XY triangular-lattice fragment of six spins with a uniform cavity mode

With Pauli matrices X, Y, Z, and no cut-off on the quanta, whose energy is the unit,
H = h + a†a + gV(a + a†), g = 0.2,
h = X₁ + X₂ + X₃ + X₄ + X₅ + X₆ − 0.5(X₁X₂ + Y₁Y₂ + X₂X₃ + Y₂Y₃ + X₃X₄ + Y₃Y₄ + X₃X₅ + Y₃Y₅ + X₄X₅ + Y₄Y₅ + X₄X₆ + Y₄Y₆),
V = Z₁ + Z₂ + Z₃ + Z₄ + Z₅ + Z₆.
Enclose the lowest energy E.

Bounds are rounded outwards (lower ones down, upper ones up). Gaps come from the printed numbers.

h has the lowest level −9.24587. With |A|² = A†A, dropping |a + gV|² leaves h − 0.04V² ≥ −9.420, where
V² = 6 + 2(Z₁Z₂ + Z₁Z₃ + Z₁Z₄ + Z₁Z₅ + Z₁Z₆ + Z₂Z₃ + Z₂Z₄ + Z₂Z₅ + Z₂Z₆ + Z₃Z₄ + Z₃Z₅ + Z₃Z₆ + Z₄Z₅ + Z₄Z₆ + Z₅Z₆).
The bound ignores the commutators
C = [h, V] = −2i(Y₁ + Y₂ + Y₃ + Y₄ + Y₅ + Y₆),
D = [V, C] = −4(X₁ + X₂ + X₃ + X₄ + X₅ + X₆),
C†C = 24 + 8(Y₁Y₂ + Y₁Y₃ + Y₁Y₄ + Y₁Y₅ + Y₁Y₆ + Y₂Y₃ + Y₂Y₄ + Y₂Y₅ + Y₂Y₆ + Y₃Y₄ + Y₃Y₅ + Y₃Y₆ + Y₄Y₅ + Y₄Y₆ + Y₅Y₆).

Eigenstates have ⟨[H, Va]⟩ = ⟨(C − V)a − gV²⟩ = 0. Adding cg times this and its adjoint turns the square into |a + g(1 − c)V − gcC|², and leaves h − g²[(1 + c²)V² − c(1 − c)D + c²C†C]. Its lowest level, a lower bound on E for any c, is at least −9.349 at c = 0.1, −9.331 at 0.15, −9.326 at 0.2, −9.333 at 0.25 and −9.352 at 0.3 (near the best of eleven values tried, 20 ms in all). For c = 0.2 the operator is
h − 0.0416V² + 0.0064D − 0.0016C†C = −0.288 + 0.9744(X₁ + X₂ + X₃ + X₄ + X₅ + X₆) − 0.5(X₁X₂ + X₂X₃ + X₃X₄ + X₃X₅ + X₄X₅ + X₄X₆) − 0.5128(Y₁Y₂ + Y₂Y₃ + Y₃Y₄ + Y₃Y₅ + Y₄Y₅ + Y₄Y₆) − 0.0832(Z₁Z₂ + Z₁Z₃ + Z₁Z₄ + Z₁Z₅ + Z₁Z₆ + Z₂Z₃ + Z₂Z₄ + Z₂Z₅ + Z₂Z₆ + Z₃Z₄ + Z₃Z₅ + Z₃Z₆ + Z₄Z₅ + Z₄Z₆ + Z₅Z₆) − 0.0128(Y₁Y₃ + Y₁Y₄ + Y₁Y₅ + Y₁Y₆ + Y₂Y₄ + Y₂Y₅ + Y₂Y₆ + Y₃Y₆ + Y₅Y₆).

The adiabatic bound works with the coordinate q = (a + a†)/2 instead. The zero-point energy of an oscillator of frequency κ gives a†a ≥ (1 − κ²)q² − (1 − κ)/2, and what is left can be minimized at each q. The lowest level of h + 0.4qV is concave in q, so it lies above its chords, and its slope is at most 2.4 in size. At q = 0, ±0.2, …, ±1.4 it is at least −9.246, −9.256, −9.283, −9.329, −9.393, −9.475, −9.576, −9.693. With κ = 0.7 the worst piece is −9.246 − 0.05q + 0.51q² − 0.15, at q ≈ 0.049, so E ≥ −9.398. A finer and wider grid gives −9.313 at κ = 0.88, and a coherent state at q = 0 gives E ≤ −9.245.

Ritz gives −9.2884 with 1 quantum, −9.29130 with 2 and −9.2915310 with 4. From below, E ≥ x if every 64×64 pivot Fₙ = h + n − x − (n + 1)g²VFₙ₊₁⁻¹V is positive, where a completed square shows Fₙ ≥ n/2 for large n. With that and Ritz at 17 quanta, E is in [−9.2915321, −9.2915320] (60 ms). Relative to the shift from h's level (≈ 0.0457) the gaps are 281% (square), 75% (commutator) and 47% (adiabatic).

uncertified means | h | V² | D | C†C
lowest level at c = 0 | −9.23 | 4.61 | 23.53 | 30.46
at c = 0.2 | −9.24 | 4.46 | 23.48 | 31.39
Ritz state, with ⟨a†a⟩ ≈ 0.015 | −9.21 | 4.31 | 23.29 | 33.58

As g varies, with the lower bounds on the left:
g | square | commutator (c) | adiabatic (κ) | E | coherent state
0.05 | −9.257 | −9.251 (0.2) | −9.251 (0.99) | [−9.249, −9.248] | −9.245
0.1 | −9.288 | −9.265 (0.2) | −9.261 (0.97) | [−9.257, −9.256] | −9.245
0.15 | −9.341 | −9.290 (0.2) | −9.281 (0.93) | [−9.271, −9.270] | −9.245
0.2 | −9.420 | −9.326 (0.2) | −9.313 (0.88) | [−9.292, −9.291] | −9.245
0.3 | −9.673 | −9.446 (0.2) | −9.400 (0.7) | [−9.362, −9.361] | −9.245
0.4 | −10.151 | −9.702 (0.25) | −9.600 (0.35) | [−9.513, −9.512] | −9.245